Closed-form bounds for a C₂₃H₁₇ radical with four hexagons in the Hubbard model

The molecule is C₂₃H₁₇, with the SMILES C=Cc1ccc([CH]c2cccc3ccc4ccccc4c23)cc1. Its 23 carbons, numbered in that order, have one π orbital each, and the 26 bonds are 1–2–…–21, 22–23, 3–23, 6–22, 8–21, 12–21 and 15–20. The Hamiltonian is H = −t Σ hᵢⱼ + U Σ nᵢ↑nᵢ↓, where hᵢⱼ = Σσ (c†ᵢσ cⱼσ + h.c.) hops along a bond. Here t = 1 and U = 6, so energies are in units of t.

We bracket E₀, the lowest energy of this finite lattice model with 23 π electrons, from the bond graph and its spectrum. Working figures are rounded, while bounds come from interval arithmetic.

Bounds are rounded outwards (lower ones down, upper ones up), and working figures to the nearest. Gaps and percentages come from the printed bounds.

The graph is bipartite, with the 12 atoms 1, 3, 5, 7, 9, 11, 13, 15, 17, 19, 21 and 22 on one sublattice and 11 on the other, so by Lieb's theorem the ground state has spin 1/2. Its adjacency matrix A has one zero eigenvalue, and the others are ±x, where y = x² solves y¹¹ − 26y¹⁰ + 289y⁹ − … − 304 = 0. So x = 2.47931, 2.21610, 1.99229, 1.70098, 1.48631, 1.31325, 1.18994, 1, 0.91687, 0.71390 and 0.61594. Dropping the repulsion gives E₀ ≥ −2Σx ≥ −31.250.

Langer and Mattis's bound splits H − 34.5 by spin, into two copies of Tσ + 1.5Σsᵢ(nᵢσ − ½), where Tσ is one spin's hopping and sᵢ = 2nᵢ,−σ − 1 = ±1 is conserved. With s the diagonal matrix of those signs, each is at least −½tr√(A² + 2.25 − 1.5(As + sA)). Changing sign on one sublattice reverses only the last term, so by concavity it can be dropped:
E₀ ≥ 34.5 − tr√(A² + 2.25) ≈ 34.5 − 2(2.8978 + 2.6760 + 2.4938 + 2.2679 + 2.1117 + 1.9936 + 1.9147 + 1.8028 + 1.7580 + 1.6612 + 1.6215) − 1.5 = −13.3980, and the certified bound is E₀ ≥ −13.399.

Counting closed walks avoids the eigenvalues. From tr A² = 52, Jensen's inequality gives E₀ ≥ 34.5 − 23√(52/23 + 2.25) ≥ −14.350. The graph has 26 bonds, 36 two-bond paths, 50 three-bond paths, seven three-armed stars and four 6-cycles, so tr A⁴ = 2×26 + 4×36 = 196 and tr A⁶ = 2×26 + 12×36 + 6×50 + 12×7 + 12×4 = 916. The Gauss rule with these moments of y = x² has nodes at the roots of 451y² − 2719y + 2304, 1.0199 and 5.0089, with weights 15.8448 and 7.1552. It can only overestimate √(y + 2.25), whose fourth derivative is negative, so E₀ ≥ −13.430, which recovers 97% of the 0.951 that Jensen lost.

For upper bounds, let the two spins fill the negative levels of −A with opposite staggered potentials ±Δ. At Δ = 2.6, with ω = √(x² + Δ²), each eigenvalue ±x contributes −x²/ω to the hopping energy and Δ/ω to the total staggered moment.

x | eigenvalues | ω | x²/ω | Δ/ω
2.47931 | 2 | 3.59263 | 1.71100 | 0.72370
2.21610 | 2 | 3.41630 | 1.43755 | 0.76106
1.99229 | 2 | 3.27555 | 1.21177 | 0.79376
1.70098 | 2 | 3.10698 | 0.93124 | 0.83683
1.48631 | 2 | 2.99485 | 0.73764 | 0.86816
1.31325 | 2 | 2.91284 | 0.59208 | 0.89260
1.18994 | 2 | 2.85936 | 0.49520 | 0.90929
1.00000 | 2 | 2.78568 | 0.35898 | 0.93334
0.91687 | 2 | 2.75693 | 0.30492 | 0.94308
0.71390 | 2 | 2.69623 | 0.18902 | 0.96431
0.61594 | 2 | 2.67196 | 0.14199 | 0.97307
0.00000 | 1 | 2.60000 | 0.00000 | 1.00000

The hopping energy is −16.22278, and the moment per atom is m = 0.878191. Each atom's double occupancy is (1 − mᵢ²)/4, and uneven moments only lower the total, so this spin-density wave's repulsion is at most 34.5(1 − m²) ≈ 7.89293, and E₀ ≤ −8.329. A self-consistent unrestricted determinant reaches −8.351, with |n↑ − n↓| = 0.94 (1), 0.90 (7), 0.89 (2, 4, 5, 9, 10, 11, 13, 14, 16, 17, 18, 19, 22, 23), 0.85 (21) and 0.84 (3, 6, 8, 12, 15, 20) on the atoms in brackets.

A product of singlets puts the six-electron ground state on the hexagons {3, 4, 5, 6, 22, 23}, {8, 9, 10, 11, 12, 21} and {15, 16, 17, 18, 19, 20} (at most −2.6485 each) and the two-electron one on 1–2 and 13–14 (3 − √13 = −0.6056 each), and leaves one electron on atom 7. The other six bonds average to zero, so E₀ ≤ −9.156.

With the product of singlets, −13.399 ≤ E₀ ≤ −9.156, a gap of 46% of that state's binding energy from separate atoms. Redoing the closed-form constructions at other U gives:

U | E₀ ≥ | ≤ spin-density wave | ≤ product of singlets | gap to the best of these
0.5 | −28.645 | −28.380 | −25.356 | 0.93%
1 | −26.323 | −25.517 | −22.926 | 3.2%
2 | −22.439 | −19.858 | −18.700 | 13%
4 | −16.955 | −11.960 | −12.662 | 34%
8 | −10.967 | −6.353 | −7.088 | 55%
16 | −6.164 | −3.230 | −3.673 | 68%